The order of the low levels of BeH₃⁵⁺ (regular tetrahedron, R = 1.25 bohr)

Two electrons move in the continuum around fixed nuclei: Be, H(1), H(2) and H(3) form a regular tetrahedron of edge R, where R = 1.25. In atomic units Ĥ = h₁ + h₂ + 1/r₁₂, with h = −∇²/2 − 4/r_Be − 1/r_H(1) − 1/r_H(2) − 1/r_H(3). Energies omit the nuclear repulsion, 3·1/1.25 + 3·4/1.25 = 12. The point group is C3v, with Be at (0, 0, 0.44), H(1) at (0.72, 0, −0.58), H(2) at (−0.36, 0.63, −0.58) and H(3) at (−0.36, −0.63, −0.58). Levels are numbered 1¹A₁, 2¹A₁, … in each sector. How much of their order can be proved?

Bounds are rounded outwards (lower ones down, upper ones up). Gaps come from the printed numbers.

The states of h below −1.78 are counted by the eigenvalues above 1 of its Birman–Schwinger kernel. Expanding that in 1540 Sturmians, with a bound on the rest, shows that eigenvalue number 15 is at most 0.958, so there are only 14: 6×a₁ + 4×e. Gaussian orbitals |i⟩ approximate those, and 2×e + 3×a₁ more allow for correlation. Bounds on their residuals prove h ≥ Σ eᵢ|i⟩⟨i| − 1.78(1 − P), where P projects on all 21. These are the main ones used below, with their radius about the centre of charge, their mean inverse distance from each kind of centre (which shows where they sit) and their e:

orbital | √⟨r²⟩ | ⟨1/r_Be⟩ | ⟨1/r_H(1)⟩ | e
1a₁ | 0.598 | 3.98 | 0.82 | −10.424
2a₁ | 0.997 | 1.15 | 1.21 | −5.294
1e | 1.15 | 1.06 | 0.91 | −4.344
3a₁ | 1.54 | 1.12 | 0.57 | −3.591
2e | 1.6 | 0.80 | 0.79 | −2.803
4a₁ | 1.7 | 0.80 | 0.77 | −2.799
3e | 1.8 | 0.64 | 0.63 | −2.456
5a₁ | 2.1 | 0.63 | 0.59 | −2.419

Without repulsion a configuration has its bare energy, the sum of its e. A state with an electron outside P is only known to lie above −10.424 − 1.78 = −12.204, a ceiling on every bound from these orbitals. Bazley's projection restores part of the repulsion: by Cauchy–Schwarz, 1/r₁₂ is at least the operator that is (Q r₁₂ Q)⁻¹ on a set Q of configurations and 0 elsewhere, so that replacement lowers every level. Here Q holds all 441 products, and the true Ĥ in the same space gives upper bounds (16 s). Each gap is relative to the level's distance below the one-electron ion at −10.423.

level | leading configuration (uncertified) | its bare energy | lower | upper | gap
1¹A₁ | (1a₁)² 98% | −10.424 − 10.424 = −20.848 | −18.735 | −18.509 | 2.8%
1³A₁ | 1a₁ 2a₁ 99% | −10.424 − 5.294 = −15.718 | −14.839 | −14.821 | 0.41%
2¹A₁ | 1a₁ 2a₁ 96% | −10.424 − 5.294 = −15.718 | −14.698 | −14.628 | 1.7%
1³E | 1a₁ 1e 98% | −10.424 − 4.344 = −14.768 | −13.874 | −13.850 | 0.70%
1¹E | 1a₁ 1e 95% | −10.424 − 4.344 = −14.768 | −13.801 | −13.752 | 1.5%
2³A₁ | 1a₁ 3a₁ 97% | −10.424 − 3.591 = −14.015 | −13.186 | −13.165 | 0.77%
3¹A₁ | 1a₁ 3a₁ 93% | −10.424 − 3.591 = −14.015 | −13.090 | −13.031 | 2.3%
3³A₁ | 1a₁ 4a₁ 95% | −10.424 − 2.799 = −13.223 | −12.590 | −12.535 | 2.6%
4¹A₁ | 1a₁ 4a₁ 96% | −10.424 − 2.799 = −13.223 | −12.542 | −12.438 | 5.2%
2³E | 1a₁ 2e 98% | −10.424 − 2.803 = −13.227 | −12.537 | −12.482 | 2.7%
2¹E | 1a₁ 2e 94% | −10.424 − 2.803 = −13.227 | −12.510 | −12.434 | 3.8%
3³E | 1a₁ 3e over 99% | −10.424 − 2.456 = −12.880 | −12.327 | −12.247 | 4.4%
3¹E | 1a₁ 3e 99% | −10.424 − 2.456 = −12.880 | −12.325 | −12.238 | 4.8%
4³A₁ | 1a₁ 5a₁ 96% | −10.424 − 2.419 = −12.843 | −12.301 | −12.258 | 2.3%
5¹A₁ | 1a₁ 5a₁ 97% | −10.424 − 2.419 = −12.843 | −12.285 | −12.221 | 3.6%

The same calculation puts every other level at −12.204 or above, so exactly 5·1 + 3·2 + 4·3 + 3·6 = 41 states lie lower, counting each level's spin and spatial degeneracy. The proved order is 1¹A₁ < 1³A₁ < 2¹A₁ < 1³E < 1¹E < 2³A₁ < 3¹A₁ < {3³A₁, 4¹A₁, 2³E, 2¹E} < {3³E, 3¹E, 4³A₁, 5¹A₁}, with chains of overlapping enclosures in braces. Within braces, 3³A₁ lies below 2¹E.

Separate Temple–Lehmann bounds with correlated Gaussians narrow 1¹A₁ to [−18.5237422, −18.5237153], 1³A₁ to [−14.824319, −14.824073] and 1³E to [−13.854670, −13.854319].

Where one configuration makes up at least half of both a triplet and a singlet of the same symmetry, the best of these enclosures test Hund's rule. The means are those of the pure configuration in each spin:

configuration | levels | ⟨r₁₂⟩ | ⟨1/r₁₂⟩ | singlet − triplet | lower level
1a₁ 2a₁ | 1³A₁, 2¹A₁ | 1.25, 1.18 | 0.925, 1.14 | [0.126073, 0.196319] | triplet
1a₁ 1e | 1³E, 1¹E | 1.23, 1.15 | 0.960, 1.11 | [0.053319, 0.102670] | triplet
1a₁ 3a₁ | 2³A₁, 3¹A₁ | 1.34, 1.29 | 0.890, 1.08 | [0.075, 0.155] | triplet
1a₁ 4a₁ | 3³A₁, 4¹A₁ | 1.79, 1.77 | 0.703, 0.797 | [−0.007, 0.152] | undecided
1a₁ 2e | 2³E, 2¹E | 1.60, 1.58 | 0.753, 0.813 | [−0.028, 0.103] | undecided
1a₁ 3e | 3³E, 3¹E | 1.83, 1.83 | 0.632, 0.641 | [−0.078, 0.089] | undecided
1a₁ 5a₁ | 4³A₁, 5¹A₁ | 2.08, 2.08 | 0.579, 0.615 | [−0.027, 0.080] | undecided